Second-order bounds on the dipole moment μ_z of squaric acid

Squaric acid, C₄H₂O₄, has the SMILES O=c1c(O)c(O)c1=O, whose order numbers its heavy atoms. It is held planar, with these (y, z) in Å: O1 (1.89, 1.64), C2 (0.85, 1.03), C3 (0.50, −0.42), O4 (1.23, −1.54), C5 (−0.85, −0.19), O6 (−1.96, −0.93), C7 (−0.69, 1.30), O8 (−1.42, 2.26), H on O4 (2.17, −1.29), H on O6 (−1.72, −1.88). Ĥ is the Coulomb Hamiltonian of 10 π electrons (48 more are frozen) in 8 orbitals: π₁² π₂² π₃² π₄² π₅² of Hartree–Fock (RHF) in cc-pVDZ, and the 3 virtual π combinations closest to the STO-3G space. Its rounded integrals define a finite-basis problem, not the continuum one. Energies are in Eh, with totals counted from E(RHF) = −452.058 Eh. The Fock levels are π₁ −0.673 (26% on O4), π₂ −0.615 (45% on O6), π₃ −0.579 (24% on O1), π₄ −0.529 (37% on O8), π₅ −0.374 (26% on C3), π₆ 0.160 (30% on C5), π₇ 0.172 (29% on C7) and π₈ 0.399. Percentages are uncertified weights of orbitals on atoms and, below, of vectors in excitations i → a of the RHF determinant (only the largest are listed).

ψ is the lowest of 1176 ¹A′ states (in Cs), and A is the dipole moment μ_z, Σqz over all charges q, about the centre of nuclear charge (in D). Operators are projected on these states. Enclose ⟨A⟩ in ψ with a width quadratic in the error of the trial states φ: Ritz vectors in the Hartree–Fock determinant's Krylov spaces. A sharp floor under the second level may be used. Bounds are rounded outwards. Widths are taken from the printed bounds; other table entries, intermediate steps and diagnostics use unrounded values.

As exceptions, shares of the width and ratios quoted in the text come from the printed numbers. The bound s on the sine of φ's angle to ψ is rounded up.

The one-electron matrix of A has the rounded eigenvalues −9.24, −6.29, −4.75, −3.43, 2.4, 3.47, 6.05, 8.85, and the frozen electrons add −11.07. Filling the unrounded ones from either end with 5 pairs gives A₋ = −53.7 ≤ A ≤ A₊ = 23.7. The second ¹A′ level (67% π₅ → π₇), rounded down, is β = 0.256. A verified Cholesky factorization of Ĥ − β plus a rank-one term proves that only ψ lies below it (this step needs the whole matrix, and is not timed below). Let E and a be the means in φ, r = (Ĥ − E)φ, σ = ‖r‖ and f = (A − a)φ. By Temple and Eckart, the sine of φ's angle to ψ is at most s = σ/√(σ² + (β − E)²).

For x ⊥ φ, subtracting [Ĥ, |x⟩⟨φ| − |φ⟩⟨x|] from A leaves ⟨A⟩ unchanged since ψ is an eigenstate (the hypervirial theorem). In φ, the mean becomes a′ = a − 2⟨r, x⟩ and the spread ρ = ‖f − Kx‖, where K is Ĥ − E projected off φ. Splitting ψ along and across φ then puts ⟨A⟩ between a′ ∓ 2sρ + s²(A∓ − a′ ∓ 2σ‖x‖), and solving Kx ≈ f removes the term linear in s.

Krylov 6 has E = −0.0720 and σ = 0.01133, so s = 0.01133/√(0.01133² + 0.3280²) ≈ 0.0346. It has a = −4.8000, ‖f‖ = 5.419 and ⟨r, f⟩ = −0.0191. On f, K has mean 0.39501 and root mean square 0.40702, so the best multiple is x = (0.39501/0.40702²) f = 2.38 f, with ρ = 5.419×√(1 − (0.39501/0.40702)²) ≈ 1.31. With x minimizing ρ among m vectors f, Kf, …:
m | ms | ρ | ‖x‖ | a′ | 2sρ | lower | upper
0 | – | 5.42 | 0 | −4.8000 | 0.374 | −5.24 | −4.39
1 | 4 | 1.31 | 12.9 | −4.7088 | 0.0902 | −4.86 | −4.58
2 | 10 | 0.918 | 13.5 | −4.7026 | 0.0634 | −4.83 | −4.60
4 | 18 | 0.307 | 14.3 | −4.6936 | 0.0212 | −4.78 | −4.63
8 | 28 | 0.0409 | 14.4 | −4.6923 | 0.00283 | −4.754 | −4.655
16 | 42 | 0.000473 | 14.5 | −4.6925 | 3.26×10⁻⁵ | −4.752 | −4.658

At m = 8 the bounds are −4.6923 − 0.00283 − 0.00119×(49.01 + 0.33) and −4.6923 + 0.00283 + 0.00119×(28.39 + 0.33). The two terms in ρ are then 5.7% of the width, against 88% at m = 0. The last x is 70% π₅ → π₇, 8.7% π₄ → π₆ and 4.0% π₂ → π₆, and its largest contributions to a′ − a are 0.096 (π₅ → π₇) and 0.014 (π₄ → π₆).

Diagonalization gives −4.69299, from which these errors are counted. Each row uses the first m within 15% of its best width, and the last column divides its width by 0.902, the distance from RHF's −5.595 to the uncertified true −4.693 (A₋ or A₊ marks a bound no better than that):
φ | dimension | σ | s | error of a | of the last a′ | width at m = 0 | m used | lower | upper | relative width
RHF | 1 | 0.254 | 0.705 | −0.90 | 0.11 | 56 | 1 | −37 | 17 | 60
Krylov 2 | 2 | 0.101 | 0.304 | −0.76 | 0.026 | 15 | 4 | −9.7 | −1.5 | 9.1
Krylov 4 | 4 | 0.0340 | 0.104 | −0.35 | 0.0022 | 3.1 | 8 | −5.24 | −4.36 | 0.98
Krylov 6 | 6 | 0.0113 | 0.0346 | −0.11 | 0.00046 | 0.85 | 8 | −4.754 | −4.655 | 0.11
Krylov 8 | 8 | 0.00480 | 0.0147 | −0.037 | 0.00013 | 0.34 | 8 | −4.705 | −4.685 | 0.022
Krylov 12 | 12 | 0.000523 | 0.00160 | −0.0021 | 1.1×10⁻⁷ | 0.036 | 16 | −4.69312 | −4.69291 | 0.00023

From Krylov 2 to Krylov 12, s falls 190-fold, the plain width 420-fold and the corrected one 39000-fold. The RHF value, −5.594612, is first excluded by Krylov 4, and Krylov 12 proves that correlation in this space raises ⟨A⟩ by 0.90149 to 0.90171 D. ⟨A⟩ is negative, as Krylov 2 is the first to prove. Of the uncertified shift, 0.902, changes of occupation (chiefly π₃ −0.037, π₄ −0.056, π₅ −0.062, π₆ +0.073 and π₇ +0.066) supply −0.017. The other 0.919 is off-diagonal, A_pq times the density matrix, with its largest terms from π₅–π₇ (2×3.47×0.0581 ≈ 0.40), π₃–π₅ (2×4.03×0.0193 ≈ 0.16) and π₄–π₆ (2×1.76×0.0415 ≈ 0.15).

Changing C5–O6 from 1.33 Å (moving its two sides rigidly), with new orbitals, Krylov 12 gives:
C5–O6 | RHF | range | s | m | ρ | a′ | lower | upper
1.20 Å | −6.09 | [−53.2, 23.4] | 0.0019 | 16 | 0.00030 | −5.24625 | −5.24642 | −5.24614
1.50 Å | −5.11 | [−54.4, 23.9] | 0.0013 | 16 | 0.00031 | −4.18562 | −4.18571 | −4.18557
1.60 Å | −4.9 | [−54.9, 24] | 0.0013 | 16 | 0.00030 | −3.96345 | −3.96353 | −3.96341

So ⟨A⟩ rises at each step from 1.20 Å to 1.60 Å.